He⁺ in a narrow cone with a Robin wall: Temple and Lehmann bounds

In atomic units, H = −½∇² − 2/r acts in the 3D continuum region r < 1.5, cos θ > √(3/5), with ∂ψ/∂r = −½ψ at r = 1.5 and ψ = 0 on the cone. Enclose E, the second level with the angular factor 5cos³θ − 3cos θ. Levels are counted within that sector.

Bounds, including intermediate ones, are rounded outwards (lower ones down, upper ones up). Gaps and percentages come from the printed numbers.

If E < ρ ≤ E₃, the third level, then (H − E)(H − ρ) ≥ 0. That gives Temple's E ≥ ⟨H⟩ − variance/(ρ − ⟨H⟩) whenever ⟨H⟩ < ρ. A polynomial with two nodes whose local energy Hψ/ψ is proved to exceed 29.5 shows that E₃ does too. Rounding down, take ρ = 29.

The angular factor is an eigenfunction of the angular Laplacian with eigenvalue −12. Put r = 1.5x and write the radial function as r³ f(x). On 0 < x < 1,
  Hf = [−2x f″ − 16f′ − 12f]/(9x).
The measure is x⁸ dx, and f needs f′(1) = −(15/4)f(1). The first three basis functions are
  f₁ = 19 − 15x,  Hf₁ = (4/3)/x + 20
  f₂ = 23x − 19x²,  Hf₂ = −(368/9)/x + 136/3 + (76/3)x
  f₃ = 27x² − 23x³,  Hf₃ = −108 + (352/3)x + (92/3)x²
i, j | ⟨fᵢ, fⱼ⟩ | ⟨fᵢ, Hfⱼ⟩ | ⟨Hfᵢ, Hfⱼ⟩
1, 1 | 353/99 | 79/6 | 3236/63
1, 2 | 719/220 | 18308/1485 | 29884/567
2, 2 | 2597/858 | 4867/405 | 5765264/93555
1, 3 | 2581/858 | 1909/165 | 240106/4455
2, 3 | 1023/364 | 25007/2145 | 924796/13365
3, 3 | 3589/1365 | 34927/3003 | 1602688/19305

The 2×2 secular equation 141723ε² − 2691284ε + 7919288 = 0 has roots 3.6405 and 15.350 (rounded up), so E ≤ 15.350. Lehmann's vector, which maximizes the Temple bound, is near
  f = 10f₁ − 11f₂ = 190 − 403x + 209x²,
  Hf = (4168/9)/x − 896/3 − (836/3)x,
with ⟨H⟩ ≈ 15.347 and variance 26.41. Subtracting 26.41/13.65 ≈ 1.935 gives E ≥ 13.41.
The 3×3 secular equation ε³ − 51.1896ε² + 652.743ε − 1746.05 ≈ 0 has roots 3.6403, 14.524 and 33.026 (rounded up), so E ≤ 14.524. Lehmann's vector is near
  f = 28f₁ − 50f₂ + 21f₃ = 532 − 1570x + 1517x² − 483x³,
  Hf = (18736/9)/x − 11924/3 + (3592/3)x + 644x²,
with ⟨H⟩ ≈ 14.5310 and variance 1.133. Subtracting 1.133/14.47 ≈ 0.0783 gives E ≥ 14.4527.

More polynomials close the gap, which is given relative to Δ = E₃ − E ≈ 15.1:
functions | Ritz upper | Temple with Ritz's vector | Lehmann lower | gap/Δ | seconds
2 | 15.4 | 13.4 | 13.4 | 0.13 | 0.003
3 | 14.524 | 14.451 | 14.459 | 0.0043 | 0.004
4 | 14.501 | 14.454 | 14.474 | 0.0018 | 0.005
5 | 14.49274 | 14.49245 | 14.49250 | 1.6e-5 | 0.006
7 | 14.49269384 | 14.49269346 | 14.49269351 | 2.2e-8 | 0.008

At ρ = 29, raising the lower bound from 14.459 to 14.49269351 closes 52% of the 3-function gap.

Local-energy bounds on the same level with ∂ψ/∂r = −σψ at r = 1.5:
σ | lower | upper
0 | 14.094 | 14.095
0.7 | 14.651 | 14.652
7 | 18.179 | 18.180
∞ (ψ = 0) | 21.620 | 21.621